Nine electrons with spin and two valleys in a two-dimensional parabolic dot

N = 9 electrons with spin and two valleys have H = Σ½(pᵢ² + rᵢ²) + ΣV(rᵢⱼ) on ℝ², in oscillator units, with V = 10/r for each of 36 pair distances r. E is the ground-state energy.

Bounds are rounded outwards (lower ones down, upper ones up), and the constants in the tangent and Onsager bounds in the safe direction. Gaps come from the printed numbers.

Filling shells gives 4 × 1 + 5 × 2 = 14 for V = 0, of which 13 is internal. Keeping fractions x of the internal kinetic energy and y of the trap leaves 13√(xy).

Tangent: convexity in r² gives 1/r ≥ 3/(2 × 4.5) − r²/(2 × 4.5³). Over 36 pairs that uses 9 × 10/4.5³ ≤ 0.98766 of the trap, so E ≥ 1 + 13√0.01234 + 540/4.5, at least 122.44.

Pairs: give them 0.9 of the kinetic energy and 0.99 of the trap, as 1.8p²/9 + 0.99r²/18 + 10/r each. Its levels are certified to be at least 3.5170 if even and 3.5272 if odd, and the Young diagram [4²,1] allows the most even pairs, (36 + 6)/2 = 21. So E ≥ 1 + 13√(0.1 × 0.01) + 21 × 3.5170 + 15 × 3.5272 ≥ 128.17. Giving them everything, as Hall and Post do, yields 128.57, which is better.

Onsager: centre a countercharge 9 on the centre of mass, ρ = 0, with surface density ∝ √(6² − ρ²). In the plane its potential is at least 6.75π(1 − ρ²/72)/6, and its self-energy is 24.3π/6. Spreading each electron on a sphere of radius 6/√27 costs at most √27/6. As field energy is positive, ΣV + 0.981748 × ½Σρᵢ² ≥ 10 × (19.0851 − 7.7943) up to rounding, so E ≥ 1 + 13√0.018252 + 112.9080, at least 115.66.

From above, average the C(8, 5) determinants of least quanta at internal frequency Ω. By relative quanta q, with 1/r in units of √(πΩ/2):
q | pairs | ⟨1/r⟩ | product
0 | 117/7 | 1 | 16.714
1 | 225/14 | 1/2 | 8.036
2 | 45/14 | 1/2 | 1.607
The sum is 26.357, so the energy is 1 + 6.5(Ω + 1/Ω) + 330.336√Ω, and Ω = 0.11 gives E ≤ 170.37.

Relative to the shift 170.37 − 14, the gaps are 31% for the tangent, 27% for pairs and 35% for Onsager, so 128.57 ≤ E ≤ 170.37.

For other N:
N | free | tangent point | tangent bound | radius | Onsager | Ω | upper
4 | 4 | 3.45 | 27.56 | 4.65 | 20.59 | 0.12 | 39.73
8 | 12 | 4.35 | 99.39 | 5.8 | 91.44 | 0.12 | 138.52
10 | 16 | 4.7 | 147.49 | 6.25 | 142.36 | 0.11 | 204.74
18 | 38 | 5.7 | 409.82 | 7.55 | 436.94 | 0.1 | 565.99